Anisotropic Rabi model: lowest level of a sector

A doublet (σz = ±1, σ₊ = σ₋† = |↑⟩⟨↓|) couples to an untruncated oscillator a. In units of a's quantum,
H = a†a + σz + 0.6(aσ₊ + a†σ₋) + 0.4(a†σ₊ + aσ₋).
Enclose the lowest energy E among the states that H connects to |0,↓⟩ (no quanta).

Bounds are rounded outwards (lower ones down, upper ones up). Gaps, misses and percentage errors come from the printed numbers.

aσ₊ annihilates |0,↓⟩, and a†σ₊ and a†σ₋ alternately generate |0,↓⟩, |1,↑⟩, |2,↓⟩, |3,↑⟩, |4,↓⟩, …. In this chain d(n) = ⟨n|H|n⟩ and β(n) = ⟨n−1|H|n⟩², counting sites from 0.
|2j,↓⟩: d(2j) = 2j − 1, β(2j) = 0.36(2j).
|2j+1,↑⟩: d(2j+1) = (2j+1) + 1 = 2j + 2, β(2j+1) = 0.16(2j+1).
Thus d = −1, 2, 1, 4, 3, 6, 5, 8, … and β = 0, 0.16, 0.72, 0.48, 1.44, 0.8, 2.16, 1.12, ….

For any weight q > 0, a link can lower the energy by at most qψ(n)² + (β/q)ψ(n−1)², by a completed square. So H ≥ diag R, with R(n) = d(n) − q(n) − β(n+1)/q(n+1) and q(0) = 0. The weights q(2j) = 2j and q(2j+1) = 2j+1 give
R(2j) = 2j − 1 − 2j − 0.16 = −1.16,
R(2j+1) = 2j + 2 − (2j+1) − 0.36 = 0.64.
So R = −1.16, 0.64, −1.16, 0.64, −1.16, … and E ≥ R(0) = −1.16.

Now keep sites 0 to 3 exact. For the tail, q(2j) = 0.8(2j) and q(2j+1) = 0.8(2j+1) give
R(2j) = 2j − 1 − 0.8(2j) − 0.2 = 0.4j − 1.2,
R(2j+1) = 2j + 2 − 0.8(2j+1) − 0.45 = 0.4j + 0.75.
Beyond site 3, R(n) ≥ R(4) = −0.4 ≥ x = −1.0596, so there the pivots of H − x, eliminated inwards by p(n) = d(n) − x − β(n+1)/p(n+1), are at least q(n). From q(4) = 3.2, rounding down:
p(3): 5.0596 − 1.44/3.2 → 4.6096
p(2): 2.0596 − 0.48/4.6096 → 1.9554
p(1): 3.0596 − 0.72/1.9554 → 2.6913
p(0): 0.0596 − 0.16/2.6913 → 0.0001
All are positive, so E ≥ −1.0596. The state ψ = (100, −15, 6, −1) has Σψ² = 10262 and Σdψ² = −10000 + 450 + 36 + 4 = −9510, and the links subtract 2(1500√0.16 + 90√0.72 + 6√0.48) ≥ 1361, so ⟨H⟩ ≤ (−9510 − 1361)/10262 ≤ −1.0593.

The coupling lowers the level by S = d(0) − E ≈ 0.0594. Each row is a separate certificate, whose pivots keep more digits than the worked ones.
last site kept | lower (pivots) | upper (chain cut there) | gap/S | time
1 | −1.0613 | −1.0524 | 0.15 | 3 ms
2 | −1.05987 | −1.05905 | 0.014 | 4 ms
3 | −1.059453 | −1.059415 | 6.4e-4 | 4 ms
4 | −1.0594456 | −1.0594439 | 2.9e-5 | 4 ms
5 | −1.059444879 | −1.059444815 | 1.1e-6 | 3 ms

The bound −1.16 misses by 169% of S, of which 39% is ⟨R⟩ − R(0) and 61% the dropped squares. Uncertified, ⟨a†a⟩ ≈ 0.0299 and ⟨σz⟩ ≈ −0.957.

Second-order perturbation theory about site 0 gives −1 − 0.16/3 ≈ −1.0533, which is too high by 10% of S. Fourth order adds (0.16/3²)(0.16/3 − 0.72/2) ≈ −0.0055, and the sum, −1.0588, is too high by 1.1% of S. Without the odd links (rotating-wave approximation) the lowest level is the unpaired |0,↓⟩, at −1, which is too high by 100% of S.

With the couplings scaled by λ, new round weights, and the miss and S taken from each row's upper bound:
λ | bound from the least R | E | its miss/S
0.25 | −1.01000 | [−1.00336, −1.00335] | 199%
0.5 | −1.0400 | [−1.0137, −1.0136] | 194%
1.5 | −1.360 | [−1.157, −1.156] | 131%
2 | −1.640 | [−1.356, −1.355] | 80%
3 | −2.4400 | [−2.3627, −2.3626] | 5.7%